Positive kernels for the spin-½ chain with Ising couplings 4/(r + 1)² and a transverse field

Each site n ∈ ℤ has a spin Sₙ of length ½ (ħ = 1), and

H = Σₙ Σᵣ J(r) SˣₙSˣₙ₊ᵣ + Σₙ [−Sᶻₙ],

with J(r) = 4/(r + 1)² for every r ≥ 1. Bound the ground-state energy per site, e, with no cut-off on the range.

Bounds are rounded outwards (lower ones down, upper ones up), and each term of a lower bound, such as the self-energy, is rounded down. Gaps and percentages come from the printed numbers.

For a block of ℓ adjacent spins with total spin T, let Q(ℓ) = (Tˣ)² ≥ 0. Summed over positions, it holds each pair at distance r < ℓ with weight 2(ℓ − r), and each (Sˣₙ)² with weight ℓ. Since J = 1, 4/9, 1/4, 4/25, 1/9, 4/49, … is convex, the numbers a(ℓ) = [J(ℓ − 1) − 2J(ℓ) + J(ℓ + 1)]/2 are positive: a(4) = 37/1800, a(5) ≈ 0.00971, a(6) ≈ 0.00517, a(7) ≈ 0.00301, …. Per site, the sum of a(ℓ)Q(ℓ) over ℓ ≥ 4 is ½G(0) (Sˣₙ)² + Σᵣ G(r) SˣₙSˣₙ₊ᵣ, where G equals J for r ≥ 3 and continues inwards along a straight line, G(2) = 17/50, G(1) = 43/100 and G(0) = 13/25. G is called a positive kernel because this operator is nonnegative. Odd blocks have half-integer spin and Q ≥ 1/4, so it is even at least (1/4)[a(5) + a(7) + …] ≥ 0.0038.

Taking that operator out of H leaves J − G = 57/100 at r = 1 and 47/450 at r = 2, the short-range terms, and the self-energy −(13/50) (Sˣₙ)² = −13/200. Apart from that constant, this is the sum of the translates of

K = (57/200) (Sˣ₁Sˣ₂ + Sˣ₂Sˣ₃) + (47/450) Sˣ₁Sˣ₃ − (1/3) (Sᶻ₁ + Sᶻ₂ + Sᶻ₃),

and so at least K's lowest level per site. The sectors of K begin at −0.5146 for even parity of the number of steps down from all spins up and −0.258 for odd. So e ≥ −0.5146 − 0.065 + 0.0038 = −0.5758.

A matrix-product state of bond dimension 24, with blocks of over 49 spins bounded piecewise by Cauchy–Schwarz, gives e ≤ −0.526. It has ⟨Q(4)⟩ = 0.70, ⟨Q(5)⟩ = 0.84, ⟨Q(6)⟩ = 0.98, ⟨Q(7)⟩ = 1.12 and ⟨Q(12)⟩ = 1.81. Its Σ a(ℓ)[⟨Q(ℓ)⟩ − min Q(ℓ)] over 4 ≤ ℓ ≤ 49 is 0.0384, which is 77% of the gap from −0.526 down to −0.5758.

Using only blocks with ℓ ≥ 6 gives G(0), …, G(4) ≈ 0.2585, 0.2290, 0.1995, 0.1701, 0.1406, so J − G ≈ 0.7710, 0.2449, 0.0799, 0.0194. Sharing each remaining term unevenly among its copies on five spins gives

K = 0.1 Sˣ₁Sˣ₂ + 0.2855 Sˣ₂Sˣ₃ + 0.2855 Sˣ₃Sˣ₄ + 0.1 Sˣ₄Sˣ₅ + 0.08 Sˣ₁Sˣ₃ + 0.0849 Sˣ₂Sˣ₄ + 0.08 Sˣ₃Sˣ₅ + 0.03995 Sˣ₁Sˣ₄ + 0.03995 Sˣ₂Sˣ₅ + 0.0194 Sˣ₁Sˣ₅ − 0.02 Sᶻ₁ − 0.2 Sᶻ₂ − 0.56 Sᶻ₃ − 0.2 Sᶻ₄ − 0.02 Sᶻ₅.

The sectors of K begin at −0.51831 for even parity and −0.500 for odd. So e ≥ −0.5184 − 0.0324 (self-energy) + 0.0014 (odd blocks) − 0.0001 (rounding of the couplings) = −0.5495.

Below, couplings that fit in a cluster are bounded by minimizing over density matrices with equal left and right marginals. The longer ones are each set to their least value, −0.25 J(r), or absorbed in a kernel that equals J at those distances. It is the straight line, or an optimized one that may hold any squares of weighted sums of 25 adjacent spins and reweight the odd blocks. A gap is the distance to −0.526 as a fraction of |e| ≈ 0.526.

spins | ΣJ beyond the cluster | bond by bond | gap | straight line | gap | optimized | gap | its time
3 | 1.1 | −0.830 | 58% | −0.574 | 9.1% | −0.565 | 7.4% | 0.09 s
4 | 0.89 | −0.762 | 45% | −0.557 | 5.9% | −0.552 | 4.9% | 0.08 s
5 | 0.73 | −0.719 | 37% | −0.5492 | 4.4% | −0.545 | 3.6% | 0.1 s
6 | 0.61 | −0.689 | 31% | −0.544 | 3.4% | −0.541 | 2.9% | 0.2 s
7 | 0.53 | −0.667 | 27% | −0.541 | 2.9% | −0.538 | 2.3% | 0.9 s

Altogether −0.538 ≤ e ≤ −0.526. The lower bound comes from the table's optimized entry for seven spins, by a separate certificate that is not printed. On seven spins the optimized kernel leaves a gap of 0.012, 12 times smaller than the 0.141 from bounding far bonds one by one. The kernels there, and the uncertified means of SˣₙSˣₙ₊ᵣ, are:

r | J | straight-line G | optimized G | mean with the optimized G | in the trial state
0 | – | 0.154 | 0.107 | – | –
1 | 1.0 | 0.141 | 0.093 | −0.045 | −0.047
2 | 0.44 | 0.128 | 0.077 | −0.004 | −0.004
3 | 0.25 | 0.115 | 0.068 | −0.004 | −0.003
4 | 0.16 | 0.102 | 0.064 | −0.004 | −0.001
5 | 0.11 | 0.089 | 0.063 | −0.004 | −0.001
6 | 0.082 | 0.076 | 0.067 | −0.045 | −0.0005